Partition function of an Ising spin glass on the cube

Spins σ = ±1 on sites a to h have H = −ΣJσσ′ over 12 bonds.
J = 1: cd, df
J = −1: ab, ad, ae, bc, bh, cg, ef, eh, fg, gh
Bound ln Z at kT = 2.

Bounds are rounded outwards (lower ones down, upper ones up), and the gaps between them come from the printed numbers.

As a trial state, keep only the tree ae, bh, cd, cg, eh, fg, gh. Correlations multiply along it, with t = tanh(1/2) = 0.4621, so the other bonds' J⟨σσ⟩ are: ab via eh, t³; ad via ehgc, −t⁵; bc via hg, t³; df via cg, t³; ef via hg, t³. Gibbs–Bogoliubov adds (4t³ − t⁵)/T to 8 ln 2 + 7 ln cosh(1/2), so ln Z ≥ 6.572. Retuning the tree's correlations gives 6.739, with fg moving most, to −0.75.

If a random tree contains each bond with probability ρ, then H is the mean of tree models with couplings J/ρ, and convexity bounds ln Z from above. With the two trees
ab, ae, cd, df, eh, fg, gh
ad, ae, bc, bh, cg, ef, fg
equally likely, ln Z ≤ 8 ln 2 + 5 ln cosh(1) + 2 ln cosh(1/2) ≤ 7.955. Over all 384 spanning trees, ρ is the effective resistance: 7/12 on every bond. That gives 7.853.

Any n sites can hold Σρ ≤ n − 1, and within that limit the best ρ evens out |J|/ρ. The densest part is the whole graph, with Σ|J| = 12 for seven tree bonds. So ln Z ≤ 8 ln 2 + 7 ln cosh(6/7) ≤ 7.853, whatever the signs.

Splitting Z by the relative signs of some spins merges them into one, which feels the sum of their fields. Each line bounds one branch's ln Z with its own best ρ, after any constant ΣJσσ′/T among the merged spins.
a = c: field −2b − e − g; 7 ln 2 + ln cosh(1) + 4 ln cosh(7/8) + ln cosh(1/2) ≤ 6.7743
a = −c: field −2d − e + g; 7 ln 2 + ln cosh(1) + 4 ln cosh(7/8) + ln cosh(1/2) ≤ 6.7743
a = c = f: field −2b + d − 2e − 2g; 6 ln 2 + 4 ln cosh(9/8) + ln cosh(1/2) ≤ 6.4073
a = c = −f: field −2b − d; 6 ln 2 + ln cosh(1) + 4 ln cosh(1/2) ≤ 5.0732
a = −c = f: field −d − 2e; 6 ln 2 + ln cosh(1) + 4 ln cosh(1/2) ≤ 5.0732
a = −c = −f: field −3d + 2g; 6 ln 2 + ln cosh(3/2) + ln cosh(1) + 3 ln cosh(1/2) ≤ 5.8085
a = c = f = h: field −3b + d − 3e − 3g; 5 ln 2 + 3 ln cosh(3/2) + ln cosh(1/2) ≤ 6.153
a = c = f = −h: field −b + d − e − g; 5 ln 2 + 4 ln cosh(1/2) ≤ 3.947
a = c = −f = h: field −3b − d − e − g; 5 ln 2 + ln cosh(3/2) + 3 ln cosh(1/2) ≤ 4.682
a = c = −f = −h: field −b − d + e + g; 5 ln 2 + 4 ln cosh(1/2) ≤ 3.947
a = −c = f = h: field −b − d − 3e − g; 5 ln 2 + ln cosh(3/2) + 3 ln cosh(1/2) ≤ 4.682
a = −c = f = −h: field b − d − e + g; 5 ln 2 + 4 ln cosh(1/2) ≤ 3.947
a = −c = −f = h: field −b − 3d − e + g; 5 ln 2 + ln cosh(3/2) + 3 ln cosh(1/2) ≤ 4.682
a = −c = −f = −h: field b − 3d + e + 3g; 5 ln 2 + 2 ln cosh(3/2) + 2 ln cosh(1/2) ≤ 5.417
The table sums Z over the branches, giving each its own retuned tree for the lower bound. The spins are picked greedily for the upper bound, in an untimed search. Gaps are relative to ln Z − 8 ln 2, which by enumeration is 1.523.
spins merged | ln Z ≥ | ln Z ≤ | gap | time
ac | 6.908 | 7.468 | 37% | 0.06 s
acf | 7.050 | 7.138 | 5.8% | 0.03 s
acfh | 7.068 | 7.069 | 0.066% | 0.02 s

Of six rings of 4 bonds, abcd and adfe are frustrated. Enumeration gives the levels −10 (×2), −8 (×4), −6 (×10), −4 (×32), … and ln Z = 7.068. Bethe's choice ρ = 1 gives 6.987, which the bounds already show to be too low. At other temperatures, without branching, ln Z is bounded as follows.
T | tree ≥ | exact | reweighted ≤
8 | 5.60 | 5.64 | 5.71
4 | 5.77 | 5.92 | 6.17
1 | 10.95 | 11.04 | 12.92
1/2 | 20.72 | 20.73 | 24.71